Weighted cluster bounds for the extended Hubbard model on the triangular lattice at n = 2/3

Spin-½ electrons move on an infinite two-dimensional lattice. The bond vectors, in the lattice basis, are (1,0), (0,1), (1,1). Each site has six bonds.

  H = Σ_bonds [−t T_ij + V n_i n_j] + Σ_sites U d_i,

with T_ij = Σ_σ (c†_iσ c_jσ + h.c.), n_i = n_i↑ + n_i↓ and d_i = n_i↑ n_i↓. Here t = 1, V = 1.5 and U = 6. There are n = 2/3 electrons per site, and e is the ground-state energy per site. How well do clusters of 2 to 8 sites bound e from below?

Bounds are rounded outwards (lower ones down, upper ones up), and levels are rounded down unless marked “about”. Unless stated otherwise, gaps and percentages come from the printed numbers.

Single bonds. Sharing each site's terms equally among its bonds writes H as a sum of two-site operators h.
  3 per cell: h = −T_12 + 1.5 n_1 n_2 + (d_1 + d_2). Its covalent and even ionic singlets form [[1.5, −2], [−2, 1]]. With N = 0 to 4 electrons the lowest levels are 0, −1, 1.25 − 0.25√65 ≥ −0.7656, 3 and 8.
A bond holds N = 4/3 on average, and the cheapest mixture has N = 1 and 2, with weights 2/3 and 1/3, so e ≥ 3 × [2/3 × (−1) + 1/3 × (−0.7656)] = −2.7656.

Upper bounds come from trial states. Uncorrelated sites, filled at random so as to minimize just the on-site terms, have energy 2. A Hartree–Fock state in a tripled cell (local spins up to 0.20, hardly any net spin, densities that differ by up to 0.28 on equivalent sites) gives e ≤ 0.3729. Separate strips holding 5/6 of the bonds, in matrix-product states of bond dimension 50, give e ≤ 0.4839. A gap is the distance from a lower bound to 0.3729, relative to the energy 2 − 0.3729 = 1.6271 gained over the uncorrelated sites.

Anderson's clusters. Averaging a ground state over the lattice's symmetries keeps its energy and gives equivalent terms equal means. So if a cluster operator h has the same total coefficient, for each type of term, as one cell of H − μ Σ n_i, then e − (2/3)μ = ⟨h⟩, which is at least the lowest level λ of h over all sectors of particle number and Sᶻ. Each bound has its own best μ, and a cluster's means refer to a mixture of the lowest states of h with the right density. The table gives the lower bound on e when each total is shared equally, and when the shares are optimized. Sites are named by position, so 10 is the site at (1,0).
row | sites | shape | bonds | largest sector | equal weights | optimized | gap | seconds
(a) | 00 01 11 | triangle | 3 | 9 | −2.3424 | −2.3424 | 167% | <0.1
(b) | 00 01 10 11 | two triangles | 5 | 36 | −1.2872 | −0.9902 | 84% | <0.1
(c) | 00 01 02 11 12 | three triangles | 7 | 100 | −1.0835 | −0.6407 | 62% | 0.2
(d) | 00 01 02 11 12 22 | four triangles | 9 | 400 | −0.9215 | −0.4912 | 53% | 0.3
(e) | 00 01 10 11 12 21 | four triangles | 9 | 400 | −1.0071 | −0.4094 | 48% | 0.8
(f) | 00 01 10 11 12 21 22 | six triangles | 12 | 1225 | −0.6083 | −0.1868 | 34% | 1
(g) | 00 01 02 10 11 12 21 22 | seven triangles | 14 | 4900 | −0.7068 | −0.1803 | 34% | 13
With equal weights (g) loses to some smaller cluster. Optimized, (d) with 6 sites beats every equal-weight row.

Number the sites as listed, from 1. Row (b) has bonds 12 13 14 24 34. Its optimized weights, at μ = 7.52, round to
  h = −2.95(T_12 + T_13 + T_24 + T_34)/4 − 0.05 T_14 + 4.9(d_1 + d_4)/2 + 1.1(d_2 + d_3)/2 + 2.67(n_1 n_2 + n_1 n_3 + n_2 n_4 + n_3 n_4)/4 + 1.83 n_1 n_4 − 5.69(n_1 + n_4)/2 − 1.83(n_2 + n_3)/2.
With 0, 1, 2, … electrons the lowest levels are about 0.00, −3.68, −6.003, −6.007, −5.79, −4.84, −2.20, 2.55, 8.96. The proved minimum gives e ≥ −6.0073 + 7.52 × 2/3 ≥ −0.9940. A separate certificate, not shown, has less rounded coefficients, and its own minimum over all particle numbers gives −0.9902.

Row (d) has bonds 12 14 23 24 25 35 45 46 56. Its optimized weights, at μ = 6.44, round to
  h = −1.97(T_12 + T_14 + T_23 + T_35 + T_46 + T_56)/6 − 1.03(T_24 + T_25 + T_45)/3 + 0.36(d_1 + d_3 + d_6)/3 + 5.64(d_2 + d_4 + d_5)/3 + 1.39(n_1 n_2 + n_1 n_4 + n_2 n_3 + n_3 n_5 + n_4 n_6 + n_5 n_6)/6 + 3.11(n_2 n_4 + n_2 n_5 + n_4 n_5)/3 − 0.54(n_1 + n_3 + n_6)/3 − 5.9(n_2 + n_4 + n_5)/3.
The levels are about 0.00, −2.82, −4.56, −4.736, −4.785, −4.766, −4.70, −4.02, −3.23, −1.47, 1.44, 5.77, 11.12. The proved minimum gives e ≥ −4.7846 + 6.44 × 2/3 ≥ −0.4913. A separate certificate with less rounded coefficients gives −0.4912.

Row (e) has bonds 12 13 14 24 25 34 36 45 46. Its optimized weights, at μ = 6.49, round to
  h = −0.3(T_12 + T_13)/2 − 0.49 T_14 − (T_24 + T_34)/2 − 0.09(T_25 + T_36)/2 − 1.12(T_45 + T_46)/2 + 0.5 d_1 + 0.91(d_2 + d_3)/2 + 4.23 d_4 + 0.36(d_5 + d_6)/2 + 0.3(n_1 n_2 + n_1 n_3)/2 + 0.9 n_1 n_4 + 1.76(n_2 n_4 + n_3 n_4)/2 + 0.31(n_2 n_5 + n_3 n_6)/2 + 1.23(n_4 n_5 + n_4 n_6)/2 − 0.9 n_1 − 1.73(n_2 + n_3)/2 − 2.89 n_4 − 0.97(n_5 + n_6)/2.
The levels are about 0.00, −3.43, −4.740, −4.737, −4.736, −4.733, −4.732, −4.65, −4.48, −4.12, −3.59, 1.72, 11.02. The proved minimum gives e ≥ −4.7397 + 6.49 × 2/3 ≥ −0.4131. A separate certificate with less rounded coefficients gives −0.4094.

Row (f) has bonds 12 13 14 24 25 34 36 45 46 47 57 67. In its certificate, at μ = 6.48, h is the sum over rows of the coefficient times the average of the operators.
operators | equal share | mean at equal shares (uncertified) | optimized coefficient, rounded
T_ij, total −3:
  T_12, T_13, T_25, T_36, T_57, T_67 | 1/2 | 0.97 | −0.11
  T_14, T_24, T_34, T_45, T_46, T_47 | 1/2 | 0.56 | −2.89
d_i, total 6:
  d_1, d_2, d_3, d_5, d_6, d_7 | 6/7 | 0.09 | 1.58
  d_4 | 1/7 | 0.02 | 4.42
n_i n_j, total 4.5:
  n_1 n_2, n_1 n_3, n_2 n_5, n_3 n_6, n_5 n_7, n_6 n_7 | 1/2 | 0.37 | 0.65
  n_1 n_4, n_2 n_4, n_3 n_4, n_4 n_5, n_4 n_6, n_4 n_7 | 1/2 | 0.17 | 3.85
n_i, total −6.48:
  n_1, n_2, n_3, n_5, n_6, n_7 | 6/7 | 0.73 | −3.67
  n_4 | 1/7 | 0.29 | −2.81
The levels are about 0.00, −3.33, −4.506, −4.487, −4.506, −4.492, −4.508, −4.466, −4.41, −4.32, −4.17, −3.97, −3.77, 1.56, 11.04. The proved minimum gives e ≥ −4.5081 + 6.48 × 2/3 = −0.1881. A separate certificate with less rounded coefficients gives −0.1868. Equal weights let ⟨n_1⟩ exceed ⟨n_4⟩ by 0.44, and the optimum brings both to about 0.67.

Reweighting (f) gains 0.4215, or 43% of its gap at equal weights. By the unrounded bounds of separate runs, reweighting only T_ij gives 59% of that gain, only n_i gives 42%, only n_i n_j gives 20% and only d_i gives 14%. Reweighting all but T_ij gives 63%, all but n_i gives 62%, all but n_i n_j gives 65% and all but d_i gives 69%.

The gap 0.5597 of (f) splits among the terms of H by the difference of their uncertified means:
term | coefficient per site | mean in the bound | in the best trial state | part of the gap
T_ij | −3 | 0.730 | 0.628 | 0.306
d_i | 6 | 0.063 | 0.088 | 0.150
n_i n_j | 4.5 | 0.361 | 0.384 | 0.104

Result: −0.1803 ≤ e ≤ 0.3729, a gap of 34%. The lower bound comes from row (g), by a separate certificate that is not shown.